O(4) quantum rotors on the simple orthorhombic lattice

Each site of the infinite simple orthorhombic lattice has a unit vector n with 4 components, whose squared angular momentum L² has levels l(l + 2). A site has 2 a-axis bonds, 2 b-axis bonds and 2 c-axis bonds.
H = ½ Σ L_i² − 4 Σ_a-axis n_i·n_j − 8 Σ_b-axis n_i·n_j − 8 Σ_c-axis n_i·n_j.
Bound the ground-state energy per site, e.

Bounds are rounded outwards (lower ones down, upper ones up). Gaps come from the printed bounds.

Write the coupling as −20n·γn, where the matrix γ has 0.1 on a-axis bonds, 0.2 on b-axis bonds and 0.2 on c-axis bonds. Then −1 ≤ γ ≤ 1, and dropping L² gives e ≥ −20. Next give each bond the share |γ_ij| of its ends' kinetic energy. Its ground state is rotation invariant, and there it is |γ_ij| times the pendulum L² − 40 cos θ, with cos θ = n_i·n_j, which is tridiagonal on the zonal harmonics C_l, since cos θ C_l = ((l + 2)C_(l+1) + l C_(l−1))/(2l + 2). Its off-diagonal entries are negative, so putting any positive numbers in place of the C_l bounds it by the least ratio of a row's value to its C_l. Successive ratios C_l/C_(l−1) = 0.698, 0.553, 0.442, 0.359, 0.302, 0.324, 1, 1, … give at least −27.92. The shares add up to ½ per site, so e ≥ −13.960.

Completing a square gives L_i² ≥ div F_i − F_i² for any tangent field F_i. For a matrix B = b(γ), let F_i be the part of (Bn)_i tangent to the sphere, and s = n_i·(Bn)_i. Then L_i² ≥ 3(B_ii − s) + s² − (Bn)_i², and s² − 3s ≥ −9/4. What is left of H is a quadratic form in unit vectors, which its extreme eigenvalue bounds, so
e ≥ (3/2) tr b − 9/8 − ½ max(b² + 40γ),
with the trace taken per site and the maximum over −1 ≤ γ ≤ 1. Closed walks, with steps u = 0.1, v = 0.2 and w = 0.2, give tr γ² = 2u² + 2v² + 2w² = 0.18 and tr γ⁴ = 6u⁴ + 24u²v² + 24u²w² + 6v⁴ + 24v²w² + 6w⁴ = 0.0774, while tr γ = tr γ³ = 0.
b = 4.89 − 4.09γ has tr b = 4.89 and b² + 40γ = 23.9121 − 0.0002γ + 16.7281γ² ≤ 40.641, so e ≥ −14.111.
b = 6.28 − 3.72γ − 2.29γ² has tr b = 5.8678 and b² + 40γ = 39.4384 − 6.7232γ − 14.924γ² + 17.0376γ³ + 5.2441γ⁴ ≤ 40.073, so e ≥ −12.360.
b = 6.32 − 3.16γ − 1.78γ² − 1.24γ³ has tr b = 5.9996 and b² + 40γ = 39.9424 + 0.0576γ − 12.5136γ² − 4.424γ³ + 11.0052γ⁴ + 4.4144γ⁵ + 1.5376γ⁶ ≤ 40.02, so e ≥ −12.136.
The spherical model's b = √(40 − 40γ) has tr b ≥ 6.1509 by Gauss quadrature, so e ≥ −11.899, which is the spin-wave energy less 9/8.

From above, independent rotors with |ψ|² = exp(κ cos θ) have ⟨cos θ⟩ = m(κ) = I₂(κ)/I₁(κ) and energy (3/8)κm − 20m². At κ = 12, m = 0.87785 and e ≤ −11.462. If |ψ|² is the distribution of the directions of correlated Gaussian vectors, the bound is only −9.836.

The table collects the lower bounds, by the degree of b. Gaps to −11.462 are relative to the best trial state's zero-point energy, −11.462 + 20 = 8.538.
method | e ≥ | gap | seconds
single bonds | −13.960 | 29% | –
degree 1 | −14.111 | 31% | 0.005
degree 2 | −12.360 | 11% | 0.02
degree 3 | −12.136 | 7.9% | 0.008
degree 5 | −11.956 | 5.8% | 0.02
degree 8 | −11.912 | 5.3% | 0.07
square root | −11.899 | 5.1% | 0.1
So −11.899 ≤ e ≤ −11.462. Second-order perturbation theory gives −(16 + 64 + 64)/12 ≈ −12.000, below the proved floor. Spin waves give −20 + 3/2 × 6.151 ≈ −10.77, above a trial state.
The structure factor S(k) averages to n² = 1 over the zone. For k ≠ 0, reflection positivity caps each component's susceptibility at 1/ε, with ε = 40(1 − γ(k)), and its double commutator with H is 3/4. So S(k) ≤ ½√(12/ε), whose average is at most ½√12 × 0.179. The rest, at least 0.68, must sit at k = 0, which proves long-range order.

With N components, the coupling scaled as N(N − 1), and the better lower bound's gap relative to the size of the upper bound:
N | factor | e ≥ (bonds) | e ≥ (square root) | e ≤ | state | gap
2 | 1/6 | −2.454 | −2.203 | −2.103 | product | 4.8%
3 | 1/2 | −7.098 | −6.151 | −5.910 | product | 4.1%
5 | 5/3 | −23.05 | −19.46 | −18.77 | product | 3.7%
9 | 6 | −81.65 | −67.74 | −65.59 | product | 3.3%
16 | 20 | −269.98 | −221.82 | −215.19 | product | 3.1%
32 | 248/3 | −1109.50 | −906.63 | −887.46 | Gaussian | 2.2%